Magnetization curves of an Ising model on the honeycomb bilayer, with J₁, J₁′, J₂ and J₃

The infinite honeycomb bilayer consists of the integer points (x, y, z) with z = 0 or 1 and x − y not divisible by 3, with metric R² = x² + xy + y² + z². Each site has a spin σ = ±1, and H = Σ J σᵢσⱼ, counting each pair once, with couplings labelled by symmetry class.

class | R² | example | pairs per site
1 | 1 | (1,0,0) to (0,1,0), Δz = 0 | 3/2
1′ | 1 | (1,0,0) to (1,0,1), Δz = ±1 | 1/2
2 | 2 | (0,1,0) to (1,0,1) | 3/2
3 | 3 | (2,0,0) to (0,1,0) | 3

Bound the least energy per site E₀ at each magnetization M from 0 to 1, for (J₁, J₁′, J₂, J₃) = (8, 7, −2, 4), (6, 5, −3, 2) and (3, 2, 1, 2).

With spatial averages M = ⟨σ⟩ and C = ⟨σᵢσⱼ⟩, the energy per site is E = (3/2)J₁C₁ + (1/2)J₁′C₁′ + (3/2)J₂C₂ + 3J₃C₃. An inequality that holds in every state of a small cluster can be averaged over all the cluster's symmetry images. That makes it a linear constraint on these moments in any configuration, periodic or not. Below, a, b, c, … are the values on a cluster's sites, in order, and brackets give the classes of their pairs. Coexisting domains of two structures attain the chord between their points (M, E). Kanamori's method proves a chord to be E₀ by writing E minus the chord as a sum of nonnegative terms.

For (8, 7, −2, 4), E = 12C₁ + (7/2)C₁′ − 3C₂ + 12C₃. A search of periodic cells suggests these structures, with moments (M, C₁, C₁′, C₂, C₃):
I: σ = −1 only where x + y + z ≡ 0 mod 2 (8-site cell); (0, −1/3, −1, 1/3, −1/3); E = −25/2
II: σ = −1 only at (0,−1,0), (2,0,0), (0,1,0), (1,3,0), (−1,0,1), (1,0,1), (0,2,1), (0,4,1), with periods (3,−3,0), (3,3,0) (24-site cell); (1/3, −1/3, −1/3, 5/9, 1/9); E = −11/2
III: σ = −1 only at (0,1,0), (2,1,0), (1,0,1), (1,2,1), with periods (2,2,0), (−2,4,0) (16-site cell); (1/2, 0, 0, 1/3, 0); E = −1
IV: σ = +1 everywhere; (1, 1, 1, 1, 1); E = 49/2

On the pair a (1,0,0), b (1,0,1) [in class 1′], L₁ = ⟨(1−a)(1−b)⟩ = 1 − 2M + C₁′ ≥ 0.
On the centred triangle a (1,−1,0), b (1,0,0), c (2,0,0), d (0,1,0) [ab, bc, bd in class 1; ac, ad, cd in 3], ⟨(a+b+c+d−1)²⟩ = 5 − 8M + 6C₁ + 6C₃ ≥ 1, as the sum is odd, so L₂ = 2 − 4M + 3C₁ + 3C₃ ≥ 0.
On a (1,−1,0), b (1,0,0), c (2,0,0), d (0,1,0), e (1,0,1) [ab, bc, bd in 1; be in 1′; ae, ce, de in 2; ac, ad, cd in 3], ⟨(a+b+c+d−e)²⟩ = 5 + 6C₁ − 2C₁′ − 6C₂ + 6C₃ ≥ 1, so L₃ = 2 + 3C₁ − C₁′ − 3C₂ + 3C₃ ≥ 0.
Chord I–II is exact, as E − (21M − 25/2) = (9/2)L₁ + 3L₂ + L₃ ≥ 0.
On (1,0,0), (0,1,0) [in class 1], L₄ = ⟨(1−a)(1−b)⟩ = 1 − 2M + C₁ ≥ 0.
On the tetrahedron a (1,−1,0), b (2,0,0), c (0,1,0), d (1,0,1) [ad, bd, cd in 2; ab, ac, bc in 3], ⟨(a+b+c−d−1)²⟩ = 5 − 4M − 6C₂ + 6C₃ ≥ 1, so L₅ = 2 − 2M − 3C₂ + 3C₃ ≥ 0.
Chord II–III is exact, as E − (27M − 29/2) = (7/2)L₁ + 3L₂ + 3L₄ + L₅ ≥ 0.
On (2,0,0), (0,1,0) [in class 3], L₆ = ⟨(1−a)(1−b)⟩ = 1 − 2M + C₃ ≥ 0.
Chord III–IV is exact, as E − (51M − 53/2) = (7/2)L₁ + 12L₄ + L₅ + 9L₆ ≥ 0.

So in a field, with energy E − hM, M = 0 for 0 < h < 21, M = 1/3 for 21 < h < 27, M = 1/2 for 27 < h < 51 and M = 1 for h > 51. A linear program at fixed M also bounds E₀, starting from the range that the one-site moment leaves each term alone (Fréchet's inequalities). The table gives its bound at the M of I, II and III as larger clusters are admitted, and the worst gap there, relative to the 25/2 by which I beats a random arrangement with the same M, which has E = 0.

M | 0 | 1/3 | 1/2 | gap
each term alone (Fréchet) | −61/2 | −73/6 | −3 | 144%
plus L on ≤ 4 sites | −29/2 | −11/2 | −1 | 16%
plus L on ≤ 5 sites | −25/2 | −11/2 | −1 | 0

For (6, 5, −3, 2), E = 9C₁ + (5/2)C₁′ − (9/2)C₂ + 6C₃. The candidates are:
V: σ = −1 only where x − y + z ≡ 0, 1 mod 3 (4-site cell); (0, −1, −1, 1, 1); E = −10
VI: σ = −1 only where 2x − 5y − 6z ≡ 1, 2, 5, 13, 16, 17 mod 24 (32-site cell); (1/4, −1/2, −1/2, 1/2, 1/6); E = −7
II: M = 1/3, E = −17/3
III: M = 1/2, E = −3/2
IV: M = 1, E = 13

On the square a (1,0,0), b (0,1,0), c (1,0,1), d (0,1,1) [ab, cd in 1; ac, bd in 1′; ad, bc in 2], ⟨(a+b+c+d−1)²⟩ = 5 − 8M + 4C₁ + 4C₁′ + 4C₂ ≥ 1, so L₇ = 1 − 2M + C₁ + C₁′ + C₂ ≥ 0.
Chord V–VI is exact, as E − (12M − 10) = 3L₁ + 2L₃ + (3/2)L₄ + (3/2)L₇ ≥ 0.
Chord VI–II is exact, as E − (16M − 11) = 4L₁ + (1/2)L₂ + (3/2)L₃ + 3L₄ ≥ 0.
Chord II–III is exact, as E − (25M − 14) = (5/2)L₁ + (1/2)L₂ + (15/2)L₄ + (3/2)L₅ ≥ 0.
Chord III–IV is exact, as E − (29M − 16) = (5/2)L₁ + 9L₄ + (3/2)L₅ + (3/2)L₆ ≥ 0.
So M = 0 for 0 < h < 12, M = 1/4 for 12 < h < 16, M = 1/3 for 16 < h < 25, M = 1/2 for 25 < h < 29 and M = 1 for h > 29. At M = 0 the linear program's bound, with Fréchet's inequalities always kept, drops from −10 to −14 without L₃ and −11 without L₇. No other single L matters there.

For (3, 2, 1, 2), E = (9/2)C₁ + C₁′ + (3/2)C₂ + 6C₃. The candidates are:
I: M = 0, E = −4
VII: σ = −1 only where x − 7y + 2z ≡ 0, 2, 3, 6, 10, 13, 16, 20, 23 mod 24 (32-site cell); (1/4, 0, −1/2, 0, −1/3); E = −5/2
VIII: σ = −1 only where x + z ≡ 0 mod 3 (12-site cell); (1/3, 1/9, −1/3, 1/9, −1/3); E = −5/3
III: M = 1/2, E = 1/2
IX: σ = −1 only at (0,1,0), (2,0,1), with periods (3,0,0), (0,3,0) (12-site cell); (2/3, 1/3, 1/3, 1/3, 1/3); E = 13/3
IV: M = 1, E = 13

On (1,−1,0), (2,0,0), (0,1,0) [all pairs in class 3], (a+b+c)² ≥ 1 gives L₈ = 1 + 3C₃ ≥ 0.
On a (1,−1,0), b (1,0,0), c (2,0,0), d (0,1,0), e (1,−1,1), f (1,0,1), g (2,0,1), k (0,1,1), add these lines, whose means follow the arrows:
  −(a + b + c + d + e + f + g + k) → −8M
  ab + bc + bd + ef + fg + fk → 6C₁
  ae + bf + cg + dk → 4C₁′
  af + be + bg + bk + cf + df → 6C₂
  ac + ad + cd + eg + ek + gk → 6C₃
Over 2⁸ states the least sum is −6, so L₉ = 3 − 4M + 3C₁ + 2C₁′ + 3C₂ + 3C₃ ≥ 0.
Chord I–VII is exact, as E − (6M − 4) = L₂ + (1/2)L₈ + (1/2)L₉ ≥ 0.
On the sites of L₃, ⟨(a+b+c+d+e−2)²⟩ = 9 − 20M + 6C₁ + 2C₁′ + 6C₂ + 6C₃ ≥ 1, so L₁₀ = 4 − 10M + 3C₁ + C₁′ + 3C₂ + 3C₃ ≥ 0.
Chord VII–VIII is exact, as E − (10M − 5) = (1/2)L₁ + L₂ + (1/2)L₈ + (1/2)L₁₀ ≥ 0.
Chord VIII–III is exact, as E − (13M − 6) = (1/2)L₁ + L₂ + (3/2)L₆ + (1/2)L₁₀ ≥ 0.
On a (1,0,0), b (2,0,0), c (0,1,0), d (2,1,0), e (0,2,0), f (1,2,0), g (1,0,1), k (2,0,1), l (0,1,1), m (2,1,1), o (0,2,1), p (1,2,1), add:
  −5(a + b + c + d + e + f + g + k + l + m + o + p) → −60M
  ab + ac + bd + ce + df + ef + gk + gl + km + lo + mp + op → 12C₁
  ag + bk + cl + dm + eo + fp → 6C₁′
  ak + al + bg + bm + cg + co + dk + dp + el + ep + fm + fo → 12C₂
  ad + ae + bc + bf + cf + de + gm + go + kl + kp + lp + mo → 12C₃
Over 2¹² states the least sum is −26, so L₁₁ = 13 − 30M + 6C₁ + 3C₁′ + 6C₂ + 6C₃ ≥ 0.
Chord III–IX is exact, as E − (23M − 11) = (1/4)L₁ + 3L₄ + (9/2)L₆ + (1/4)L₁₁ ≥ 0.
On (0,1,0), (1,0,1) [in class 2], L₁₂ = ⟨(1−a)(1−b)⟩ = 1 − 2M + C₂ ≥ 0.
Chord IX–IV is exact, as E − (26M − 13) = L₁ + (9/2)L₄ + 6L₆ + (3/2)L₁₂ ≥ 0.
So M = 0 for 0 < h < 6, M = 1/4 for 6 < h < 10, M = 1/3 for 10 < h < 13, M = 1/2 for 13 < h < 23, M = 2/3 for 23 < h < 26 and M = 1 for h > 26. At M = 0 the linear program's bound drops from −4 to −5 without L₂, −5 without L₈ and −9/2 without L₉. No other single L matters there.

The searches whose results were kept took 0.4 s, with candidate clusters and inequalities already listed.